Raising a lower bound one Pauli string at a time: two N–H σ bonds of the cation [NH3+]CF with its N–H6 bond stretched to 1.50 Å, in a state of higher spin

The cation CH₅FN⁺ (SMILES [NH3+]CF), with its N–H6 bond stretched from 1.03 to 1.50 Å. Bond lengths in Å: N–H5 1.03. We keep 4 electrons in 4 atom-centred combinations of RHF/6-31G orbitals, and freeze the other 22. They are 1 = sp(N→H5), 2 = s(H5), 3 = sp(N→H6), 4 = s(H6).

Here we take a higher spin than the mean field has, and keep the same orbitals and geometry.

With 3 up and 1 down electron there are 16 determinants, which fit in 4 qubits. Qubits 1 and 2 say which orbital has no up electron, as 00, 10, 01 or 11 for orbitals 1 to 4, and qubits 3 and 4 say which holds the down electron. In Pauli strings, with rounded coefficients in millihartree and without its constant or any very small terms, H is defined as this sum:
−324 X1 + 158 Z1 + 66 X2 − 12 Z2 − 307 X3 − 215 Z3 − 65 X4 + 10 Z4 − 30 X1X2 − 116 X1Z2 − 5 Y1Y2 + 27 Z1X2 + 32 Z1Z2 + 8 X1X3 − 12 X1Z3 + 12 Z1X3 − 119 Z1Z3 + 2 X1X4 + 4 X1Z4 − 4 Z1X4 − 11 Z1Z4 − 2 X2X3 − 4 X2Z3 − 4 Z2X3 − 11 Z2Z3 − 18 X2X4 + 3 X2Z4 + 3 Z2X4 − 113 Z2Z4 − 32 X3X4 − 107 X3Z4 − 8 Y3Y4 − 22 Z3X4 − 12 Z3Z4 + 6 X1X2Z3 + 2 X1Z2X3 − 2 X1Z2Z3 + 3 Y1Y2Z3 − 2 Z1X2X3 − 2 Z1X2Z3 + 3 Z1Z2X3 + 2 Z1Z2Z3 − 2 X1X2X4 − 4 X1X2Z4 + 10 X1Z2Z4 − 9 Y1Y2Z4 − 17 Z1X2X4 + 46 Z1Z2Z4 + 2 X1X3Z4 + 2 X1Z3X4 − 3 X1Z3Z4 − 6 Z1X3X4 + 2 Z1X3Z4 − 3 Z1Y3Y4 − 2 Z1Z3X4 + 2 Z1Z3Z4 + 2 X2X3X4 − 17 X2Z3X4 + 4 Z2X3X4 − 10 Z2X3Z4 + 9 Z2Y3Y4 + 46 Z2Z3Z4 + 2 X1X2X3X4 − 2 X1X2Z3X4 + 2 X1X2Z3Z4 + 5 X1Z2X3Z4 − 2 X1Z2Z3Z4 + 2 Y1Y2Y3Y4 + 3 Y1Y2Z3Z4 + 2 Z1X2X3X4 − 17 Z1X2Z3X4 − 2 Z1Z2X3X4 + 2 Z1Z2X3Z4 − 3 Z1Z2Y3Y4 − 60 Z1Z2Z3Z4

E₀ is the lowest eigenvalue of this H. Its energy is linear in the moments, the expectation values of Pauli strings. As H is real, we can take the state to be real, so that strings with an odd number of Y's have moment zero. Minimizing ⟨H⟩ over all values of the moments that meet a chosen set of necessary conditions is a semidefinite program, and gives a lower bound (the moment or sum-of-squares hierarchy, or bootstrap).

The conditions that we impose are:
- Box bounds: every moment is within ±1.
- The square O†O has ⟨O†O⟩ ≥ 0 for every real combination O of the operators in a chosen basis, so that their moment matrix ⟨A†B⟩ is positive semidefinite. The basis can hold 1 and any string, times i if it has an odd number of Y's. Products follow from X² = Y² = Z² = 1, XY = iZ, YZ = iX and ZX = iY. A moment enters the program when it first appears in H or in a condition, so a larger basis can bring new unknowns. So we test a candidate on the known part of its matrix, leaving out the operators whose products with it are new moments.

This H is small enough to diagonalize, so we do that first. To make a trial state, we take the main kets of the exact lowest state, and optimize and round their amplitudes. This trial state, which we don't normalize, gives an upper bound. Its kets give the qubits in order, with Z = 1 on 0 and Z = −1 on 1.
ψ = 200|1000⟩ + 162|1010⟩ + 152|0000⟩ + 82|0010⟩ + 51|1001⟩ + 42|0001⟩ + 24|1011⟩ + 16|0011⟩ − 10|1100⟩ + 9|0101⟩ − 7|1110⟩ − 5|0100⟩
Its energy is U ≈ −1075.120. By the gap we mean U minus the lower bound, and by a gain or loss a rise or fall of the lower bound. We also use E₀ to judge our progress and decide when to stop.

We start with these operators in the basis:
Basis: 1, X1, Z1, X2, X3, Z3, X4, X1Z2, Z1Z2, Z1Z3, Z2Z4, X3X4, X3Z4, Z1Z2Z4, Z2Z3Z4, Z1Z2Z3Z4
The bound is then −1215.6.

At each step we look for single operators or small groups that would rule out the current minimizer, and shortlist them, mainly by cheap estimates that use ψ. We try each candidate by solving again, and keep the one that raises the bound most per operator. Those that we show or work through are picked afterwards: the winner, and a sample that favours large gains and violations. Choices are made before rounding, and ties or very near ties are broken arbitrarily. Gains, losses and computed bounds follow from the rounded gaps, so a very small gain or loss shows as zero. Moments, matrix entries, weights and other diagnostics are each rounded from unrounded values, so they can disagree in the last digits, or show as zero when small. Numbers are computed in floating point unless they are called proved. Proved bounds are rounded outwards, and the windows between them come from the printed numbers. By the minimizer we mean the optimal moments, taken near their analytic centre if they aren't unique.

The dual solution is a certificate: it writes ⟨H⟩ as the bound plus nonnegative terms, such as weighted squares. A term's slack is its value in ψ, so the slacks add up to the gap and show where the bound, or ψ, falls short. In a tight certificate, an operator's square can therefore have a large weight only if the operator nearly annihilates ψ. A certificate's split into squares isn't unique, so squares that we quote in different places can come from different splits.

Step 1. The gap is 140.5. We try 50 candidates, and show 10.
Terms with most slack, taking at most one from each block: 17(1 − ⟨X2Z3X4⟩) has 17; 17(1 − ⟨Z1X2Z3X4⟩) has 16.
(a) The minimizer has ⟨X2Z3X4⟩ = 1 (0.02 in ψ; coefficient −17 in ⟨H⟩, counting every term with this moment), ⟨Z1X2Z3X4⟩ = 1 (0.03 in ψ; coefficient −17 in ⟨H⟩) and ⟨Z1⟩ = −0.39. For O = Z1X2Z3X4 − 0.8 Z1 − 0.8,
⟨O†O⟩ = 2.28 − 1.6⟨X2Z3X4⟩ − 1.6⟨Z1X2Z3X4⟩ + 1.28⟨Z1⟩ = 2.28 − 1.60 − 1.60 − 0.50 = −1.42, against 1.7 in ψ.
Adding Z1X2Z3X4 would bring in 6 new moments, and constrain ⟨X2Z3X4⟩, ⟨Z1X2Z3X4⟩ and ⟨Z1X2X4⟩, whose box-bound terms have slack 17 + 16 + 16 = 49. It gains 44.1.
(b) The minimizer has ⟨X1X2X3X4⟩ = −1 (0.02 in ψ; coefficient 2 in ⟨H⟩), ⟨X1X2X4⟩ = 1 (0.02 in ψ; coefficient −2 in ⟨H⟩) and ⟨X3⟩ = 0.91. For O = X4 − X1X2 − X3X4,
⟨O†O⟩ = 3 − 2⟨X1X2X4⟩ − 2⟨X3⟩ + 2⟨X1X2X3X4⟩ = 3.00 − 2.00 − 1.82 − 2.00 = −2.82, against 1.1 in ψ.
Adding X1X2 would bring in the new moments ⟨X1X2X3⟩ and ⟨X1X2X3Z4⟩, and constrain ⟨Y1Y2Z4⟩, ⟨X1X2Z3⟩, ⟨Y1Y2⟩, ⟨Y1Y2Z3Z4⟩ and 2 more, whose box-bound terms have slack 9 + 6 + 5 + 3 + 4 = 27. It gains 27.7.
Gains from other candidates: X2Z3 → 19.8; iX3Y4 → 19.2; Z3Z4 → 9.1; iY1X2Z3 → 15.7; X1X2Z4 → 27.5; Z1X2X4 → 40.7; X2Z3X4 → 40.1; Z1Z2X3X4 → 18.7.
We keep Z1X2Z3X4. The new certificate has Z1X2Z3X4 in the square of X1 − 0.51 Z1 + 0.35 Z1X2Z3X4 − 0.51 + …, with weight 48, and its cross terms with Z1X2Z3X4 supply all of the coefficient −17 of ⟨X2Z3X4⟩ in ⟨H⟩.

Step 2. The gap is 96.4. We try 50 candidates, and show 11.
Terms with most slack: the square of X1 − 0.52 Z1 − 0.35 Z3 − 1.04 + … with weight 54 has 11; 9.0(1 − ⟨Y1Y2Z4⟩) has 9; 8.0(1 − ⟨Y3Y4⟩) has 7.
(a) The minimizer has ⟨X1X2X3X4⟩ = −1 (0.02 in ψ; coefficient 2 in ⟨H⟩), ⟨X1X2X4⟩ = 1 (0.02 in ψ; coefficient −2 in ⟨H⟩) and ⟨X3⟩ = 0.92. For O = X4 − X1X2 − X3X4,
⟨O†O⟩ = 3 − 2⟨X1X2X4⟩ − 2⟨X3⟩ + 2⟨X1X2X3X4⟩ = 3.00 − 2.00 − 1.84 − 2.00 = −2.84, against 1.1 in ψ.
Adding X1X2 would bring in the new moments ⟨X1X2X3⟩ and ⟨X1X2X3Z4⟩, and constrain ⟨Y1Y2Z4⟩, ⟨X1X2Z3⟩, ⟨Y1Y2⟩, ⟨Y1Y2Z3Z4⟩ and 2 more, whose box-bound terms have slack 9 + 6 + 5 + 3 + 4 = 27. It gains 27.6.
(b) The minimizer has ⟨Z1Y3Y4⟩ = 1 (−0.05 in ψ; coefficient −3 in ⟨H⟩), ⟨Y3Y4⟩ = 1 (0.09 in ψ; coefficient −8 in ⟨H⟩) and ⟨Z1⟩ = −0.36. For O = Y3Y4 − 0.8 Z1 − 0.8,
⟨O†O⟩ = 2.28 − 1.6⟨Z1Y3Y4⟩ − 1.6⟨Y3Y4⟩ + 1.28⟨Z1⟩ = 2.28 − 1.60 − 1.60 − 0.46 = −1.38, against 1.7 in ψ.
Adding Y3Y4 would bring in 4 new moments, and constrain ⟨Y3Y4⟩, ⟨Z2X3X4⟩ and ⟨Z1Y3Y4⟩, whose box-bound terms have slack 7 + 5 + 3 = 15. It gains 17.1.
Gains from other candidates: iX1Y2, iY1X2Z3 and Z1Y3Y4 → 48.5; X2X4 → 9.4; iY3Z4 → 19.5; iZ3Y4 → 13.3; X1X2X3 → 8.7; iY1X2Z3 → 16.8; X1X2Z4 → 27.2; Z2X3X4 → 19.9; Y1Y2Z3Z4 → 20.4.
We keep X1X2. To see why X1X2 and X2 go together, note that X1X2|0000⟩ = X2|1000⟩. These kets have amplitudes 152 and 200 in ψ, so they cancel in X1X2 − 0.76 X2. Its square averages to 0.19 in ψ, against 1.0 for X1X2 alone. The new certificate has X1X2 in the square of Z1 + 0.63 Z2Z3Z4 − 0.6 X1X2 − 0.59 Z1Z2Z4 + 0.58 X2 + 0.8 + …, with weight 13, and its cross terms with X1X2 supply all of the coefficient −9 of ⟨Y1Y2Z4⟩ in ⟨H⟩.

Step 3. The gap is 68.8. We try 50 candidates, and show 9.
Terms with most slack: the square of X1 − 0.59 Z1 − 0.53 X3 − 0.66 + … with weight 46 has 10; 8.0(1 − ⟨Y3Y4⟩) has 7.
(a) The minimizer has ⟨X1X2Z4⟩ = 1 (−0.07 in ψ; coefficient −4 in ⟨H⟩), ⟨X1X2Z3Z4⟩ = −1 (−0.05 in ψ; coefficient 2 in ⟨H⟩) and ⟨Z3⟩ = 0.32. For O = Y1Y2 + 0.8 Z1Z2Z4 − 0.8 Z1Z2Z3Z4,
⟨O†O⟩ = 2.28 − 1.6⟨X1X2Z4⟩ + 1.6⟨X1X2Z3Z4⟩ − 1.28⟨Z3⟩ = 2.28 − 1.60 − 1.60 − 0.41 = −1.33, against 1.9 in ψ.
Adding Y1Y2 would bring in 5 new moments, and constrain ⟨X1X2Z4⟩, ⟨Y1Y2Z3⟩ and ⟨X1X2Z3Z4⟩, whose box-bound terms have slack 4 + 3 + 2 = 9. It gains 8.3.
(b) The minimizer has ⟨Z2X4⟩ = −1 (0.43 in ψ; coefficient 3 in ⟨H⟩), ⟨Z2⟩ = 0.97 and ⟨X4⟩ = 0.45. For O = Z2X3X4 + 0.8 X3 − 0.8 X3X4,
⟨O†O⟩ = 2.28 + 1.6⟨Z2X4⟩ − 1.6⟨Z2⟩ − 1.28⟨X4⟩ = 2.28 − 1.60 − 1.55 − 0.58 = −1.45, against 0.83 in ψ.
Adding Z2X3X4 would bring in the new moment ⟨Z1Y2Y3⟩, and constrain ⟨Y3Y4⟩, ⟨Z2X3X4⟩, ⟨Z2X4⟩ and ⟨Z1Y3Y4⟩, whose box-bound terms have slack 7 + 5 + 4 + 3 = 19. It gains 20.6.
Gains from other candidates: Z2X3 → 11.3; Y3Y4 → 16.8; iY3Z4 → 18.5; iZ3Y4 → 13.1; X1X2Z4 → 13.2; iZ2Y3X4 → 16.6; Z1Z2X3X4 → 18.9.
We keep Z2X3X4. Note that Z2X3X4|1000⟩ = X3X4|1000⟩. So this ket of ψ is annihilated by Z2X3X4 − X3X4. Its square averages to 0.010 in ψ, against 1.0 for Z2X3X4 alone. The new certificate has Z2X3X4 in the square of X3Z4 + 0.57 Z2X3X4 − 0.52 X1 − 0.34 X3X4 + 0.27 Z2Z3Z4 + …, with weight 26, and its cross terms with Z2X3X4 supply all of the coefficient −8 of ⟨Y3Y4⟩ in ⟨H⟩.

Step 4. The gap is 48.2. We try 51 candidates, and show 12.
Terms with most slack: the square of X1 − 0.55 Z1 − 0.46 Z3 − 0.97 + … with weight 47 has 10; 4.0(1 − ⟨X1X2Z4⟩) has 4.3; 3.0(1 + ⟨Y1Y2Z3⟩) has 3.0.
(a) The minimizer has ⟨X1X2Z4⟩ = 1 (−0.07 in ψ; coefficient −4 in ⟨H⟩), ⟨X2Z4⟩ = −1 (−0.08 in ψ; coefficient 3 in ⟨H⟩) and ⟨X1⟩ = 0.89. For O = X1 + X1X2Z4 − 1,
⟨O†O⟩ = 3 + 2⟨X2Z4⟩ − 2⟨X1⟩ − 2⟨X1X2Z4⟩ = 3.00 − 2.00 − 1.78 − 2.00 = −2.78, against 1.1 in ψ.
Adding X1X2Z4 would bring in the new moments ⟨Y1Z3Y4⟩ and ⟨X1Y2X3Y4⟩, and constrain ⟨X1X2Z4⟩, ⟨Y1Y2Z3⟩, ⟨X2Z4⟩ and ⟨X1X2Z3Z4⟩, whose box-bound terms have slack 4.3 + 3.0 + 2.7 + 1.9 = 11.9. It gains 12.4.
(b) The minimizer has ⟨Z1X2X3X4⟩ = −1 (0.02 in ψ; coefficient 2 in ⟨H⟩), ⟨Z1Y2Y4⟩ = −0.69 (−0.02 in ψ; coefficient 0 in ⟨H⟩) and ⟨Z2X3Z4⟩ = 0.82. For O = iY3 + Z1X2Z3X4 − 0.9 Z2Z3Z4,
⟨O†O⟩ = 2.81 + 2⟨Z1X2X3X4⟩ − 1.8⟨Z2X3Z4⟩ + 1.8⟨Z1Y2Y4⟩ = 2.81 − 2.00 − 1.48 − 1.24 = −1.91, against 1.3 in ψ.
Adding iY3 would bring in the new moment ⟨Z2Z3X4⟩, and constrain ⟨Z1X2X3X4⟩, whose box-bound term has slack 2.0. It gains 13.1.
Gains from other candidates: Z2 and iY2Z4 → 11.2; Z4 → 11.2; X1Z3 → 10.7; iX3Y4 → 4.4; iY3Z4 → 12.1; Y1Y2Z3 → 11.0; iY1Z2Z3 → 6.5; X1Y2X3Y4 → 5.0; Y1Y2Z3X4 → 7.1; iZ1Y2Y3Y4 → 6.9.
We keep iY3. Note that iY3|1010⟩ = Z3|1000⟩. These kets have amplitudes 162 and 200 in ψ, so they cancel in iY3 − 0.81 Z3. Its square averages to 0.16 in ψ, against 1.0 for iY3 alone. The new certificate has iY3 in the square of iY3 + 0.77 X3 − 0.7 Z3 − 0.72 + …, with weight 75, and its cross terms with iY3 supply −104 of the coefficient −307 of ⟨X3⟩ in ⟨H⟩.

Step 5. The gap is 35.1. We try 50 candidates, and show 13.
(a) The minimizer has ⟨Y1Y2Y3Y4⟩ = −1 (0.03 in ψ; coefficient 2 in ⟨H⟩), ⟨X1X2Z3X4⟩ = 1 (0.02 in ψ; coefficient −2 in ⟨H⟩) and ⟨Z1Z2X3Z4⟩ = −0.43. For O = Y1Y2Z3X4 + 0.8 Z1Z2 + 0.8 X3Z4,
⟨O†O⟩ = 2.28 − 1.6⟨X1X2Z3X4⟩ + 1.6⟨Y1Y2Y3Y4⟩ + 1.28⟨Z1Z2X3Z4⟩ = 2.28 − 1.60 − 1.60 − 0.55 = −1.47, against 1.8 in ψ.
Adding Y1Y2Z3X4 would bring in 6 new moments, and constrain ⟨Y1Y2Z3⟩, ⟨Y1Y2Y3Y4⟩ and ⟨X1X2Z3X4⟩, whose box-bound terms have slack 3.0 + 2.1 + 2.0 = 7.1. It gains 6.6.
(b) The minimizer has ⟨X1X2Z4⟩ = 1 (−0.07 in ψ; coefficient −4 in ⟨H⟩), ⟨X2Z4⟩ = −1 (−0.08 in ψ; coefficient 3 in ⟨H⟩) and ⟨X1⟩ = 0.90. For O = X1 + X1X2Z4 − 1,
⟨O†O⟩ = 3 + 2⟨X2Z4⟩ − 2⟨X1⟩ − 2⟨X1X2Z4⟩ = 3.00 − 2.00 − 1.80 − 2.00 = −2.80, against 1.1 in ψ.
Adding X1X2Z4 would bring in the new moments ⟨Y1Z3Y4⟩ and ⟨X1Y2X3Y4⟩, and constrain ⟨X1X2Z4⟩, ⟨Y1Y2Z3⟩, ⟨X2Z4⟩ and ⟨X1X2Z3Z4⟩, whose box-bound terms have slack 4.3 + 3.0 + 2.7 + 1.9 = 11.9. It gains 12.2.
Gains from other candidates: iX1Y2 → 10.2; iX1Y3 → 7.9; X1Z3 and X2Z3Z4 → 17.7; X1X2X3 → 4.8; Y1Y2Z3 → 10.1; iY1Z2Z3 → 5.0; Z1X2Z3 → 8.0; Z1X2Z4 → 5.7; X2Z3X4 → 7.9; iY1X2Z3Z4 → 10.2; iY1Y2Y3X4 → 4.7.
We keep X1X2Z4. Note that X1X2Z4|0000⟩ = X2|1000⟩. These kets have amplitudes 152 and 200 in ψ, so they cancel in X1X2Z4 − 0.76 X2. Its square averages to 0.34 in ψ, against 1.0 for X1X2Z4 alone. The new certificate has X1X2Z4 in the square of Z1 − 0.74 Z1Z2 − 0.65 X4 + 0.54 X2 − 0.4 X1X2Z4 + 0.51 + …, with weight 10, and its cross terms with X1X2Z4 supply all of the coefficient −4 of ⟨X1X2Z4⟩ in ⟨H⟩.

Step 6. The gap is 22.94. We try 50 candidates, and show 7.
Terms with most slack: the square of X1 − 0.64 Z3 − 0.57 Z1 − 0.56 + … with weight 37 has 8; 2.0(1 + ⟨X1Z3X4⟩) has 2.5; 2.0(1 + ⟨Y1Y2Y3Y4⟩) has 2.1.
(a) The minimizer has ⟨X1Z3X4⟩ = −1 (0.23 in ψ; coefficient 2 in ⟨H⟩), ⟨X1X2Z3X4⟩ = 1 (0.02 in ψ; coefficient −2 in ⟨H⟩), ⟨X1⟩ = 0.90, ⟨X2⟩ = −0.13, ⟨X1X2⟩ = −0.14 and ⟨Z3X4⟩ = 0.24. For O = X2Z3X4 + 0.9 X1X2 − 0.7 X2 − 0.6 X1,
⟨O†O⟩ = 2.66 + 1.8⟨X1Z3X4⟩ − 1.4⟨Z3X4⟩ − 1.2⟨X1X2Z3X4⟩ − 1.26⟨X1⟩ − 1.08⟨X2⟩ + 0.84⟨X1X2⟩ = 2.66 (diagonal) − 4.45 (cross terms) = −1.79, against 1.6 in ψ.
Adding X2Z3X4 would bring in the new moments ⟨Y2Y3⟩ and ⟨X2Y3Y4⟩. It gains 8.20.
(b) The minimizer has ⟨Z1X2X3⟩ = 1 (0.05 in ψ; coefficient −2 in ⟨H⟩), ⟨X3⟩ = 0.93 and ⟨Z1X2⟩ = −0.11. For O = X3 − 0.8 Z1X2 − 0.7,
⟨O†O⟩ = 2.13 − 1.6⟨Z1X2X3⟩ − 1.4⟨X3⟩ + 1.12⟨Z1X2⟩ = 2.13 − 1.60 − 1.30 − 0.12 = −0.89, against 0.81 in ψ.
Adding Z1X2 would bring in the new moment ⟨Z1X2X3Z4⟩. It gains 9.98.
Gains from other candidates: Z1X3 → 3.89; iY1X4 → 9.15; iX1Z2Y3 → 3.03; Z1X2X4 → 7.48; iY1Y2Z3Y4 → 4.79.
We keep Z1X2.

In tables, O combines the new operators, and perhaps some already in the basis, so that its square has a negative average at the minimizer.

Step 7. The gap is 12.96. We try 50 candidates, and show 8.
Terms with most slack: the square of Z2Z4 + 0.87 X4 − 0.4 X2 − 0.61 + … with weight 29 has 2.5; 2.0(1 + ⟨X1Z3X4⟩) has 2.5.
The off-diagonal moments that lower the minimizer's energy most, relative to ψ, are ⟨Z1X2X4⟩ = 0.20 (0.04 in ψ; coefficient −17 in ⟨H⟩), ⟨X1Z3X4⟩ = −1 (0.23 in ψ; coefficient 2 in ⟨H⟩) and ⟨X2⟩ = −0.102 (−0.069 in ψ; coefficient 66 in ⟨H⟩).
add | O | ⟨O†O⟩ | in ψ | gain
iY1X4 | Z1Z3 + 0.8 iY1X4 − 0.7 Z1Z2Z3Z4 | −0.70 | 1.2 | 5.67
X1Z3X4 | X1Z3X4 − 0.9 X1 + 1.3 | −1.6 | 1.6 | 4.98
iY1Z3X4 | iY1Z3X4 + 0.7 Z1 − 0.6 Z1X2 − 0.5 Z1Z3 | −1.2 | 1.8 | 4.77
X1X2X3X4 | X1X2X3X4 + 0.8 iY3 + 0.8 Z1Z2Z3Z4 | −1.4 | 1.8 | 5.11
X1X2Y3Y4 | X1X2Y3Y4 − 0.8 Z1Z2 − 0.8 X3Z4 | −1.4 | 1.8 | 4.07
X1X2Z3X4 | X2 + 0.8 X1X2Z3X4 − 0.7 X1X2 | −1.0 | 1.0 | 4.66
X1Z2X3Z4 | X1Z2X3Z4 + 0.8 Z1X2Z3X4 − 0.7 Z2Z4 | −0.73 | 1.0 | 3.45
Y1Y2Z3X4 | Y1Y2Z3X4 + 0.8 Z1Z2 + 0.8 X3Z4 | −1.4 | 1.8 | 3.87
We keep iY1X4.

Step 8. The gap is 7.29. We try 50 candidates, and show 7.
Terms with most slack: 2.0(1 + ⟨Y1Y2Y3Y4⟩) has 2.1; 2.0(1 − ⟨X1X2Z3X4⟩) has 2.0.
(a) The minimizer has ⟨Y1Y2Y3Y4⟩ = −1 (0.03 in ψ; coefficient 2 in ⟨H⟩), ⟨X1X2Z3X4⟩ = 1 (0.02 in ψ; coefficient −2 in ⟨H⟩) and ⟨Z1Z2X3Z4⟩ = −0.38. For O = iX1X2Y3X4 + 0.8 X3 + 0.8 Z1Z2Z4,
⟨O†O⟩ = 2.28 − 1.6⟨X1X2Z3X4⟩ + 1.6⟨Y1Y2Y3Y4⟩ + 1.28⟨Z1Z2X3Z4⟩ = 2.28 − 1.60 − 1.60 − 0.49 = −1.41, against 1.8 in ψ.
Adding iX1X2Y3X4 would bring in the new moments ⟨Y2Y3X4⟩ and ⟨Y1X2Y3X4⟩, and constrain ⟨Y1Y2Y3Y4⟩ and ⟨X1X2Z3X4⟩, whose box-bound terms have slack 2.1 + 2.0 = 4.1. It gains 3.91.
(b) For O = X1X2X3X4 + 0.8 iY3 + 0.8 Z1Z2Z3Z4,
⟨O†O⟩ = 2.28 − 1.6⟨X1X2Z3X4⟩ + 1.6⟨Y1Y2Y3Y4⟩ + 1.28⟨Z1Z2X3Z4⟩ = 2.28 − 1.60 − 1.60 − 0.49 = −1.41, against 1.8 in ψ.
Adding X1X2X3X4 would bring in the new moments ⟨Y1Y3⟩, ⟨Y1X2Y3X4⟩ and ⟨Y1Y2X3X4⟩, and constrain ⟨Y1Y2Y3Y4⟩ and ⟨X1X2Z3X4⟩, whose box-bound terms have slack 2.1 + 2.0 = 4.1. It gains 4.41.
Gains from other candidates: Z1X2Z3 and iX1Z2X3Y4 → 4.59; X1Z3X4 → 2.24; iX1Y2Y3Y4 → 1.94; Y1Y2Z3X4 → 3.80; iY1Y2Z3Y4 → 4.01.
We keep X1X2X3X4.

If a square averages to −v at the minimizer, forcing it up to zero should raise the bound by about kv²/2, where k is its stiffness. A new operator often gains more than that, since it allows other squares too. One extra solve gives the stiffness of every square: 1/k = gᵀ(∇²Φ)⁻¹g, where g is the gradient of that average with respect to the independent moments, and Φ = −μ Σ log det is the interior-point solver's barrier, summed over the blocks and scalar inequalities, at the central path's point with μ = gap/200. These estimates can be a poor guide, so we leave them out at steps where box bounds account for much of the gap, and out of a step's table, or its set of worked examples, if that has an estimate far above the gap.

Step 9. The gap is 2.879. We try 53 candidates, and show 10.
Terms with most slack: the square of X1 + 0.83 X4 + 0.72 Z2Z4 − 2.01 + … with weight 16 has 1.2.
Off the diagonal, the energy is lowered most by ⟨X2Z3X4⟩ = 0.12 (0.02 in ψ; coefficient −17 in ⟨H⟩), ⟨Z1X2X4⟩ = 0.12 (0.04 in ψ; coefficient −17 in ⟨H⟩) and ⟨X2⟩ = −0.086 (−0.069 in ψ; coefficient 66 in ⟨H⟩).
add | lowest eigenvector of the enlarged matrix | eigenvalue −v | eigenvector's square in ψ | k | kv²/2 | gain
Z1X4 | 0.6 Z1X4 − 0.4 iY1X4 + 0.3 Z2Z4 − 0.3 X3 + … | −0.050 | 0.0043 | 360 | 0.45 | 0.854
Y1X2Y3, iX1Y2X3Z4, iZ1Y2Z3Z4 | 0.5 Y1X2Y3 + 0.5 X2 + 0.4 iX1Y2X3Z4 − 0.4 iZ1Y2Z3Z4 + … | −0.31 | 0.005 | 1.2 | 0.058 | 0.829
iY1Z3Z4 | 0.6 iY1Z3Z4 + 0.6 X3Z4 − 0.4 Z1Z2Z3Z4 + 0.3 X4 + … | −0.25 | 0.026 | 2.0 | 0.063 | 0.553
Z1X3X4 | 0.5 Z1X3X4 − 0.4 iY1X4 + 0.4 Z1Z3 − 0.4 + … | −0.055 | 0.010 | 310 | 0.47 | 0.773
iZ1X3Y4 | 0.5 Z2Z4 − 0.4 iZ1X3Y4 − 0.4 iY1X4 − 0.4 Z1Z2Z3Z4 + … | −0.050 | 0.011 | 440 | 0.55 | 0.786
Z1Y3Y4 | 0.6 Z1Z2Z3Z4 − 0.5 Z1Z3 + 0.3 Z1Y3Y4 − 0.3 Z1 + … | −0.056 | 0.040 | 270 | 0.42 | 0.560
X2Z3X4 | 0.5 X1X2Z4 − 0.4 X1X2 + 0.3 X2Z3X4 − 0.3 + … | −0.065 | 0.066 | 55 | 0.12 | 1.045
X2Z3X4, iY2Z3X4 | 0.6 X2Z3X4 + 0.5 iY2Z3X4 − 0.3 Z2Z3Z4 + 0.3 X1Z2 + … | −0.11 | 0.035 | 34 | 0.21 | 1.416
Y1Z2Y3Z4 | 0.6 Z2Z4 + 0.6 Y1Z2Y3Z4 + 0.3 Z1Z2Z3Z4 + 0.3 Z2X3X4 + … | −0.24 | 0.027 | 2.0 | 0.058 | 0.293
Z1Z2X3X4 | 0.4 Z1Z2X3X4 − 0.4 iY1X4 + 0.4 Z1Z3 − 0.5 + … | −0.045 | 0.0069 | 360 | 0.36 | 0.780
We keep X2Z3X4.

Step 10. The gap is 1.834. We try 51 candidates, and show 6.
Terms with most slack: the square of Z2Z4 + 0.93 Z1 − 0.76 X3Z4 + 0.82 + … with weight 10 has 0.65.
Off the diagonal, the energy is lowered most by ⟨Z1X2X4⟩ = 0.11 (0.04 in ψ; coefficient −17 in ⟨H⟩), ⟨X2⟩ = −0.087 (−0.069 in ψ; coefficient 66 in ⟨H⟩) and ⟨X2Z3X4⟩ = 0.039 (0.016 in ψ; coefficient −17 in ⟨H⟩).
add | eigenvector | −v | in ψ | k | kv²/2 | gain
iY1 | 0.7 iY1 + 0.6 iY3 − 0.2 Z3 − 0.2 Z1 + … | −0.23 | 0.007 | 2.3 | 0.061 | 0.708
Z1X3 | 0.6 Z1X3 − 0.3 X4 + 0.3 Z1Z3 + 0.3 Z2X3X4 + … | −0.029 | 0.011 | 420 | 0.18 | 0.370
Z1X4 | 0.6 Z1X4 − 0.4 X3 − 0.4 iY1X4 + 0.3 Z2Z4 + … | −0.048 | 0.0067 | 390 | 0.45 | 0.967
iY2Z3X4 | 0.5 iY2Z3X4 + 0.5 X2Z3X4 − 0.4 Z2Z4 + 0.3 Z1Z2Z4 + … | −0.043 | 0.0080 | 400 | 0.37 | 0.371
iX1X2Y3X4 | 0.5 iX1X2Y3X4 − 0.5 X2Z3X4 + 0.4 X1X2X3X4 − 0.3 Z1X2Z3X4 + … | −0.11 | 0.031 | 37 | 0.22 | 0.473
Y1Z2Y3Z4 | 0.6 Z2Z4 + 0.6 Y1Z2Y3Z4 + 0.3 Z1Z2Z3Z4 + 0.2 Z2X3X4 + … | −0.23 | 0.021 | 2.1 | 0.056 | 0.281
We keep Z1X4. Note that Z1X4|0000⟩ = iY1X4|1000⟩. These kets have amplitudes 152 and 200 in ψ, so they cancel in Z1X4 − 0.76 iY1X4. Its square averages to 0.19 in ψ, against 1.0 for Z1X4 alone. The new certificate has Z1X4 in the square of Z1X4 − 0.68 iY1X4 + 0.52 Z1Z2Z4 − 0.26 Z1 + …, with weight 29, and its cross terms with Z1X4 supply −15 of the coefficient −65 of ⟨X4⟩ in ⟨H⟩.

Step 11. The gap is 0.867. We try 51 candidates, and show 9.
Off the diagonal, the energy is lowered most by ⟨X2⟩ = −0.082 (−0.069 in ψ; coefficient 66 in ⟨H⟩), ⟨Z1X2X4⟩ = 0.064 (0.036 in ψ; coefficient −17 in ⟨H⟩), ⟨Y1Y2Y3Y4⟩ = −0.08 (0.03 in ψ; coefficient 2 in ⟨H⟩) and ⟨Y1Y2Z3⟩ = −0.06 (0.01 in ψ; coefficient 3 in ⟨H⟩).
add | eigenvector | −v | in ψ | k | kv²/2 | gain
iY1 | 0.6 iY1 + 0.6 iY3 − 0.3 Z3 − 0.2 Z1 + … | −0.093 | 0.0020 | 1.7 | 0.007 | 0.100
iX1Y2 | 0.6 iX1Y2 − 0.4 X3 + 0.3 X1X2 + 0.3 + … | −0.029 | 0.0086 | 420 | 0.18 | 0.401
Y1Y2Z3 | 0.4 X2 + 0.2 Z1X2 − 0.2 Y1Y2Z3 − 0.6 + … | −0.017 | 0.0041 | 750 | 0.11 | 0.384
X1Z2Z4 | 0.6 X1Z2Z4 − 0.4 X3Z4 − 0.4 Z1Z2Z4 − 0.3 Z2Z4 + … | −0.0039 | 0.00086 | 10000 | 0.076 | 0.208
Y1Y2X4 | 0.5 X1Z2 + 0.4 Z1 − 0.4 X1X2 − 0.09 Y1Y2X4 + … | −0.0044 | 0.0015 | 13000 | 0.13 | 0.176
iX1X2Y3X4 | 0.5 iX1X2Y3X4 − 0.5 X2Z3X4 + 0.4 Z1Z2Z4 − 0.3 Z1X2Z3X4 + … | −0.076 | 0.010 | 37 | 0.11 | 0.321
Y1Y2Z3X4 | 0.5 Z1X2Z3X4 − 0.5 Y1Y2Z3X4 − 0.5 X3Z4 + 0.2 + … | −0.10 | 0.007 | 17 | 0.085 | 0.228
Z1X2X3X4 | 0.4 X1X2 + 0.4 Z2X3X4 + 0.4 X3Z4 + 0.08 Z1X2X3X4 + … | −0.0048 | 0.0026 | 13000 | 0.15 | 0.145
iZ1Z2Z3Y4 | 0.5 Z1Z2Z3Z4 − 0.4 Z1Z3 + 0.3 X3X4 − 0.2 iZ1Z2Z3Y4 + … | −0.018 | 0.0092 | 610 | 0.10 | 0.272
We keep iX1Y2.

Step 12. The gap is 0.466. We try 51 candidates, and show 10.
Terms with most slack: the square of X3 − 0.75 Z1X4 − 0.73 Z2Z4 − 0.8 + … with weight 23 has 0.15.
Off the diagonal, the energy is lowered most by ⟨Z1X2X4⟩ = 0.059 (0.036 in ψ; coefficient −17 in ⟨H⟩), ⟨X2⟩ = −0.074 (−0.069 in ψ; coefficient 66 in ⟨H⟩) and ⟨X2Z3X4⟩ = 0.026 (0.016 in ψ; coefficient −17 in ⟨H⟩).
add | eigenvector | −v | in ψ | k | kv²/2 | gain
iY1 | 0.6 iY1 + 0.6 iY3 − 0.3 Z3 − 0.2 Z1 + … | −0.13 | 0.003 | 2.1 | 0.018 | 0.124
iX1Y3 | 0.6 iX1Y3 − 0.4 Z1 − 0.4 iY3 + 0.3 X1 + … | −0.068 | 0.011 | 5.9 | 0.014 | 0.162
iX1Y2X3 | 0.5 X3X4 − 0.4 Z2X3X4 − 0.4 Z1X4 + 0.2 iX1Y2X3 + … | −0.0041 | 0.0014 | 8200 | 0.069 | 0.071
iY1X2Z3 | 0.7 X2 + 0.3 Z1X2 − 0.3 X4 − 0.1 iY1X2Z3 + … | −0.0046 | 0.0010 | 5400 | 0.057 | 0.162
Y1Y2Z3 | 0.6 X2 + 0.3 X3 − 0.1 Y1Y2Z3 − 0.3 + … | −0.0048 | 0.00052 | 8300 | 0.10 | 0.194
iY1Z3Z4 | 0.6 X3Z4 + 0.6 iY1Z3Z4 − 0.4 Z1Z2Z3Z4 + 0.3 X4 + … | −0.13 | 0.007 | 1.9 | 0.016 | 0.131
iX2Y3Z4 | 0.6 X3X4 − 0.4 Z2X3X4 − 0.4 Z2Z3Z4 + 0.06 iX2Y3Z4 + … | −0.0037 | 0.0021 | 10000 | 0.068 | 0.073
iZ2X3Y4 | 0.5 iZ2X3Y4 + 0.5 Z2X3X4 − 0.3 Z2Z4 + 0.3 Z2Z3Z4 + … | −0.0046 | 0.0015 | 8700 | 0.092 | 0.118
Z2Z3X4 | 0.4 Z2Z3Z4 − 0.4 X1Z2 + 0.4 Z2X3X4 + 0.3 Z2Z3X4 + … | −0.0095 | 0.0021 | 2000 | 0.090 | 0.193
Y1Z2Y3Z4 | 0.6 Z2Z4 + 0.6 Y1Z2Y3Z4 + 0.4 Z1Z2Z3Z4 + 0.2 Z2X3X4 + … | −0.13 | 0.011 | 2.0 | 0.017 | 0.133
We keep Y1Y2Z3. The new certificate has Y1Y2Z3 in the square of X2 − 0.83 X1X2 − 0.48 X1Z2 − 0.2 Y1Y2Z3 + …, with weight 61.

Step 13. The gap is 0.272. We try 51 candidates, and show 8.
Terms with most slack: the square of X1X2 − 0.89 X2 + 0.63 X3Z4 − 1.14 + … with weight 27 has 0.12.
add | eigenvector | −v | in ψ | k | kv²/2 | gain
iY1 | 0.6 iY1 + 0.6 iY3 − 0.3 Z3 − 0.2 Z1 + … | −0.078 | 0.0014 | 3.0 | 0.009 | 0.072
iX3Y4 | 0.6 iX3Y4 + 0.4 X2 + 0.3 Z2X3X4 − 0.2 + … | −0.0068 | 0.0012 | 2100 | 0.049 | 0.171
Z3X4 | 0.4 X1X2Z4 − 0.3 Z2Z3Z4 − 0.3 X2 − 0.2 Z3X4 + … | −0.0044 | 0.0019 | 3200 | 0.031 | 0.108
Y1Y3Z4, X1Z2X3Z4, Z1X2Y3Y4 | 0.6 X1Z2X3Z4 − 0.5 Z1Z2Z3Z4 − 0.3 Y1Y3Z4 + 0.3 Z1X2Z3X4 + … | −0.095 | 0.012 | 4.6 | 0.021 | 0.189
iY1Z3Z4 | 0.6 X3Z4 + 0.6 iY1Z3Z4 − 0.4 Z1Z2Z3Z4 + 0.2 X4 + … | −0.075 | 0.0041 | 2.9 | 0.008 | 0.106
iX1X2Y3X4 | 0.5 X2Z3X4 − 0.5 iX1X2Y3X4 + 0.3 Z1Z2 + 0.3 Z1X2Z3X4 + … | −0.035 | 0.0027 | 93 | 0.057 | 0.124
iY1Y2Z3Y4 | 0.6 Z1X2Z3X4 + 0.5 iY1Y2Z3Y4 + 0.5 X3 − 0.2 Y1Y2Z3 + … | −0.042 | 0.0049 | 44 | 0.039 | 0.091
Y1Y2Z3Z4 | 0.5 Y1Y2Z3 − 0.5 Y1Y2Z3Z4 + 0.4 X3X4 − 0.3 X4 + … | −0.023 | 0.0059 | 270 | 0.071 | 0.118
We keep iX3Y4. The new certificate has iX3Y4 in the square of X3 + 0.52 iX3Y4 − 0.25 X3Z4 − 0.68 + …, with weight 55, and its cross terms with iX3Y4 supply −14 of the coefficient −65 of ⟨X4⟩ in ⟨H⟩.

With 13 operators added, the bound is −1075.221 and the gap is 0.101. We stop here, because little is left to gain in this way.

Putting every allowed operator into the basis would leave a gap of 0.039.

A cheaper search takes the candidate with the highest score per operator at each step, without trying the others. Let −v be the lowest eigenvalue that the candidate's block would have at the minimizer, and s the average in ψ of that eigenvector's square. From the same start, each score picks up to 13 operators, and stops sooner if it finds no candidate that fits. These are its picks, and the gap after each:
By the violation v: X1X2 → 112.8; Z2X3X4 → 91.8; Z1X2X4 → 50.1; X1X2Z4 → 37.9; Z3X4 → 30.2; iX1Z2Y3Z4 → 24.44; X2X4 → 12.08; Z1Z2X3 → 6.24; Y1X2Y4 → 5.39; Z3Z4 → 3.47; Y1Z3Y4 → 2.516; X1Z3X4 → 1.838; Z1X2 → 1.109.
By the relative violation v/(v + s): Z2X4 → 129.6; Z1Z2X3 → 121.6; X1Z2Z3X4 → 119.2; iX1Y3Z4 → 117.7; Y1Z3Y4 → 116.1; iZ2Y3Z4 → 107.8; Y1Y3X4 → 107.6; X1Z2Z3 → 105.0; iY1Y3Y4 → 101.5; Y1Y4 → 101.4; iZ1Z2Y4 → 101.2; X2Z4 → 94.1; iZ1Z2Y3Z4 → 94.0.
By their product v²/(v + s): X1X2 → 112.8; Z2X3X4 → 91.8; X1X2Z4 → 79.3; Z1X2X4 → 37.9; Z3X4 → 30.2; iX1Z2Y3Z4 → 24.44; X2X4 → 12.08; Z1Z2X3 → 6.24; X1Z2X4 → 5.33; Z3Z4 → 3.41; Z1X2X3Z4 → 2.499; Y1Y2X4 → 1.785; Y1Z3Y4 → 1.195.
The search above left 0.101 after 13 operators.

The sum-of-squares certificate for the conditions that we chose, rounded to rational numbers and verified in exact arithmetic, proves E₀ ≥ −1075.221. These are some of its main squares:
weight | operator | slack
112 | X3 + 0.38 iY3 + 0.26 iX3Y4 − 1.33 + … | 0.015
74 | X1 + 0.27 X2 − 0.26 Z1Z2 − 1.32 + … | 0.007
67 | X2 − 0.72 X1X2 − 0.48 X1Z2 + 0.87 + … | 0.023
31 | X3Z4 − 0.33 iX3Y4 − 0.33 Z1Z2Z4 − 1.03 + … | 0.008
23 | Z2Z4 − 0.7 iX1Y2 − 0.64 X1X2 − 0.49 Z2Z3Z4 + … | 0.017
18 | Z3 − 0.81 iY3 − 0.47 Z1Z2Z4 − 0.74 + … | 0.006

With the trial state, we have proved −1075.221 ≤ E₀ ≤ −1075.120, a window of 0.101. Our earlier diagonalization gave E₀ ≈ −1075.159, so the lower bound is off by 0.062 and the upper by 0.039.